Casimir bounds for Fe₉ as a heptagonal bipyramid

All 9 sites are Fe³⁺ (s = 5/2). H = Σ J Sᵢ·Sⱼ over 21 bonds (model values, cm⁻¹):
J = 20 on the path 1–2–…–8, 1–7, 1–8, 1–9, 2–8, 2–9, 3–8, 3–9, 4–8, 4–9, 5–8, 5–9, 6–8, 6–9, 7–9
Bound E₀, the lowest of its 1.0×10⁷ energies, by splitting H into solvable pieces.

Bounds are rounded outwards (lower ones down, upper ones up). Gaps, the slack and its shares come from the printed numbers.

If H is a sum of pieces, E₀ is at least the sum of their lowest eigenvalues. S(A) sums the spins on the sites A, so S(A)² = Σ s(s+1) + 2Σ Sᵢ·Sⱼ. Two such spins of sizes a and b, coupled to c (written a ⊗ b → c), have S(A)·S(B) = [c(c+1) − a(a+1) − b(b+1)]/2. Images are under the 28 symmetries generated by (2 7)(3 6)(4 5), (8 9) and (1 2 3 4 5 6 7).

Minimizing each bond, E₀ ≥ −21×20×(5/2)×(5/2 + 1) = −3675. That would need S₈·S(1…7) = −7×8.75 = −61.25, below its minimum −46.25.

A star is a site with some of its neighbours. A linear program shares the couplings among stars:
  10 S₈·S(1…7) ≥ −10×(5/2)×(35/2 + 1) = −462.5; likewise S₉·S(1…7)
  10 S₁·S(2,7,8,9) ≥ −10×(5/2)×(10 + 1) = −275 [7 images]
Pairs in several pieces get their full J: 2×10 = 20 on 1–2, 1–8 (and pairs equivalent by symmetry). So E₀ ≥ −2×462.5 − 7×275 = −2850. No weights do better: ⟨Sᵢ·Sⱼ⟩ = −50/7 on 1–2, 1–7, 2–3, 3–4, 4–5, 5–6, 6–7; −185/28 on 1–8, 1–9, 2–8, 2–9, 3–8, 3–9, 4–8, 4–9, 5–8, 5–9, 6–8, 6–9, 7–8, 7–9 obeys all such inequalities at this energy. But it makes S(1,2,8)² = 26.25 + 2×(−50/7 − 2×185/28) = −405/28, below its minimum 0.75.

Adding triangles:
  5 S(1,2,8)² ≥ 5×(1/2)×(3/2) = 3.75 [14 images]
Pairs in several pieces get their full J: 2×10 = 20 on 1–2, 1–8 (and pairs equivalent by symmetry). Subtract the squares' s(s+1) terms, 210×8.75 = 1837.5. So E₀ ≥ 14×3.75 − 1837.5 = −1785. Bicliques such as S(8,9)·S(1…7) gain nothing.

S(A)², S(B)² and S(A)·S(B) commute, so mixed pieces are solvable too, bonded or not:
  20 S(8,9)·S(1…7) + 5.8 S(1…7)² is least at 5 ⊗ 17/2 → 7/2: 20×(−47.5) + 5.8×80.75 = −481.65
  −3.45 S(1,2)·S(4,5,6) + 1.9 S(1,2)² + 1.15 S(4,5,6)² is least at 0 ⊗ 1/2 → 1/2: −3.45×0 + 1.9×0 + 1.15×0.75 = 0.8625 [7 images]
  −3.5 S₁·S(3,6) + 1.1 S(3,6)² is least at 5/2 ⊗ 3 → 11/2: −3.5×7.5 + 1.1×12 = −13.05 [7 images]
Pairs in several pieces get their full J: 11.6 + 3.8 + 2×2.3 = 20 on 1–2; 11.6 + 2.3 − 2×3.45 − 2×3.5 = 0 on 1–3; 11.6 + 2.2 − 4×3.45 = 0 on 1–4 (and pairs equivalent by symmetry). Subtract the squares' s(s+1) terms, 106.75×8.75 = 934.0625. So E₀ ≥ −481.65 + 7×0.8625 − 7×13.05 − 934.0625 = −1501.025.

Any state's mean energy bounds E₀ from above. A collinear state with 2, 3, 5, 7 down frustrates 1–8, 1–9, 2–3, 4–8, 4–9, 6–8, 6–9 and gives −14×125 + 7×125 = −875. In a coupled state Sᵢ acts as gᵢS(A) (projection theorem), with g = 1 at first. Joining A to B adds the energy K times the product S(A)·S(B), where K = Σ J gᵢgⱼ over the bonds between them:
  Align S(1,4,6) to 15/2: g = 1/3.
  Align S(3,5,7) to 15/2: g = 1/3.
  Align S(8,9) to 5: g = 1/2.
  S(1,4,6) with S(3,5,7), 15/2 ⊗ 15/2 → 7: product (56 − 63.75 − 63.75)/2 = −35.75, K = 5×20×(1/3)×(1/3) = 100/9, energy −3575/9; g scales by 1/2 and 1/2.
  S(1,3…7) with S₂, 7 ⊗ 5/2 → 19/2: product (99.75 − 56 − 8.75)/2 = 17.5, K = 2×20×(1/6) = 20/3, energy 350/3; g scales by (56 + 17.5)/99.75 = 14/19 and 5/19.
  S(1…7) with S(8,9), 19/2 ⊗ 5 → 9/2: product (24.75 − 99.75 − 30)/2 = −52.5, K = 12×20×(7/57)×(1/2) + 2×20×(5/19)×(1/2) = 20, energy −1050.
So E₀ ≤ −3575/9 + 350/3 − 1050 = −11975/9, with S = 9/2.

method | certified E₀ | relative gap to −1420.0
21 bonds | ≥ −3675.0 | 159%
+ 317 stars | ≥ −2850.0 | 101%
+ 14 triangles | ≥ −1785.0 | 26%
+ 141 bicliques | ≥ −1785.0 | 26%
15 pieces as above | ≥ −1501.1 | 5.7%
best mixed pieces found (<0.1 s) | ≥ −1500.6 | 5.7%
SDP, ⟨O†O⟩ ≥ 0 for O linear in the spins (5 moments, <0.1 s) | ≥ −1748.1 | 23%
SDP, O quadratic (54 moments, <0.1 s) | ≥ −1456.3 | 2.6%
collinear | ≤ −875.0 | 38%
coupled | ≤ −1330.5 | 6.3%
matrix-product state (80 multiplets kept, S = 7/2, 4 s) | ≤ −1420.0 | 0

Uncertified ⟨Sᵢ·Sⱼ⟩, averaged over images, in the matrix-product state (coupled state in brackets): −3.36 (−2.00) on 1–2, −3.39 (−3.75) on 1–8. The last split's slack, −1420 + 1501.025 = 81.025, divides among its pieces by how far their means in that state (from unrounded correlations) exceed their minima:
piece | mean | minimum | share with images
−3.45 S(1,2)·S(4,5,6) + 1.9 S(1,2)² + 1.15 S(4,5,6)² | 9.07 | 0.8625 | 71%
−3.5 S₁·S(3,6) + 1.1 S(3,6)² | −9.7 | −13.05 | 29%
20 S(8,9)·S(1…7) + 5.8 S(1…7)² | −481.61 | −481.65 | <0.5%